Intermediate Hamiltonians for a spiked oscillator in two dimensions

In the continuum in two dimensions, H = −∇² + V(r) (ħ = 1, mass ½), with V(r) = r² + 10/r^(3/2). Bound the lowest level E with m = 0 and with |m| = 1, by splitting off a solvable harmonic Hamiltonian H₀ and projecting the rest on N functions. Errors, in brackets, are relative to the kinetic energy.

Bounds are rounded outwards (lower ones down, upper ones up). Errors come from the printed numbers.

Write H = H₀ + W with W > 0. By Cauchy–Schwarz, W ≥ Σ|i⟩(B⁻¹)ᵢⱼ⟨j| for any N functions, where Bᵢⱼ = ⟨i|1/W|j⟩. Bazley takes H₀'s lowest eigenstates, so the levels are bounded below by those of an N×N matrix, but capped at the first level of H₀ that is left out. Ritz's upper bound uses ⟨i|W|j⟩ in place of B⁻¹. Integrals and eigenvalues are enclosed in interval arithmetic, and errors are measured from the middle of a validated node count's interval. The tables give that matrix's lowest eigenvalue, the cap, and the resulting bounds.

For m = 0, 9.241861 < E < 9.241862, with a kinetic energy near 0.927, and the next level is between 13.036049 and 13.036050, with a kinetic energy near 2.84. The base potential r² leaves W = 10/r^(3/2). H₀'s levels begin 2, 6 and 10, and its first two reduced radial functions are √r e^(−r²/2) and (1 − r²)√r e^(−r²/2). In the first, ⟨1/W⟩ ≈ 0.09190625, whose inverse 10.8807 replaces ⟨W⟩ ≈ 36.2561. For N = 2, with normalized functions, B ≈ [[0.0919063, −0.0689297], [−0.0689297, 0.212533]] and B⁻¹ ≈ [[14.3780, 4.66314], [4.66314, 6.21752]].
N | matrix's lowest | cap | lower | Ritz | lower, next level
1 | 12.881 | 6 | 6.00 (350%) | 38.3 (3130%) | 6.00 (248%)
2 | 9.1917 | 10 | 9.191 (5.5%) | 9.630 (42%) | 10.00 (107%)
3 | 9.23723 | 14 | 9.2372 (0.50%) | 9.2491 (0.78%) | 12.91 (4.4%)
4 | 9.240397 | 18 | 9.2403 (0.17%) | 9.2435 (0.18%) | 13.021 (0.53%)
6 | 9.241529 | 26 | 9.24152 (0.037%) | 9.24212 (0.028%) | 13.0337 (0.083%)
The cap sets the lower bound on E at N = 1.

Lowering the base to r² − 6 makes W more nearly constant, but lowers the caps. In its lowest state, ⟨1/W⟩ ≈ 0.0524610, whose inverse 19.0618 replaces ⟨W⟩ ≈ 42.2561. For N = 2, with normalized functions, B ≈ [[0.05246098, −0.02382335], [−0.02382335, 0.08123468]] and B⁻¹ ≈ [[21.9904, 6.44903], [6.44903, 14.2013]].
N | matrix's lowest | cap | lower | Ritz | lower, next level
1 | 15.062 | 0 | 0.00 (997%) | 38.3 (3130%) | 0.0 (459%)
2 | 9.3743 | 4 | 4.00 (565%) | 9.630 (42%) | 4.00 (318%)
3 | 9.2418868 | 8 | 8.00 (134%) | 9.2491 (0.78%) | 8.00 (177%)
4 | 9.241515 | 12 | 9.24151 (0.038%) | 9.2435 (0.18%) | 12.00 (36%)
6 | 9.241728 | 20 | 9.24172 (0.015%) | 9.24212 (0.028%) | 13.03528 (0.027%)
The cap sets the lower bound on E at N = 1, 2 and 3.
The lowered base gives the better lower bound on E at N = 4 and 6.

For |m| = 1, 9.5634631 < E < 9.5634632, with a kinetic energy near 1.25, and the next level is between 13.376528 and 13.376529, with a kinetic energy near 3.19. With the base r², H₀'s levels begin 4, 8 and 12, and its first two reduced radial functions are r^(3/2) e^(−r²/2) and (1 − r²/2)r^(3/2) e^(−r²/2). In the first, ⟨1/W⟩ ≈ 0.1608359, whose inverse 6.21752 replaces ⟨W⟩ ≈ 9.06402. For N = 2, with normalized functions, B ≈ [[0.16083594, −0.085296139], [−0.085296139, 0.26638453]] and B⁻¹ ≈ [[7.489280, 2.398062], [2.398062, 4.521830]].
N | matrix's lowest | cap | lower | Ritz | lower, next level
1 | 10.218 | 8 | 8.00 (125%) | 13.07 (281%) | 8.00 (169%)
2 | 9.5525 | 12 | 9.552 (0.92%) | 9.581 (1.4%) | 12.00 (43%)
3 | 9.562787 | 16 | 9.56278 (0.055%) | 9.56386 (0.032%) | 13.356 (0.64%)
4 | 9.5633645 | 20 | 9.563364 (0.0079%) | 9.563508 (0.0036%) | 13.3749 (0.051%)
6 | 9.5634418 | 28 | 9.563441 (0.0018%) | 9.563494 (0.0025%) | 13.37641 (0.0037%)
The cap sets the lower bound on E at N = 1.

Lowering the base to r² − 6 makes W more nearly constant, but lowers the caps. In its lowest state, ⟨1/W⟩ ≈ 0.0762843, whose inverse 13.1089 replaces ⟨W⟩ ≈ 15.0640. For N = 2, with normalized functions, B ≈ [[0.076284331, −0.020346077], [−0.020346077, 0.091357314]] and B⁻¹ ≈ [[13.936684, 3.1038220], [3.1038220, 11.637280]].
N | matrix's lowest | cap | lower | Ritz | lower, next level
1 | 11.109 | 2 | 2.00 (605%) | 13.07 (281%) | 2.0 (357%)
2 | 9.56880 | 6 | 6.00 (285%) | 9.581 (1.4%) | 6.00 (231%)
3 | 9.5634218 | 10 | 9.563421 (0.0034%) | 9.56386 (0.032%) | 10.00 (106%)
4 | 9.5634361 | 14 | 9.563436 (0.0022%) | 9.563508 (0.0036%) | 13.37639 (0.0043%)
6 | 9.5634470 | 22 | 9.563447 (0.0013%) | 9.563494 (0.0025%) | 13.376453 (0.0024%)
The cap sets the lower bound on E at N = 1 and 2.
The lowered base gives the better lower bound on E at N = 3, 4 and 6.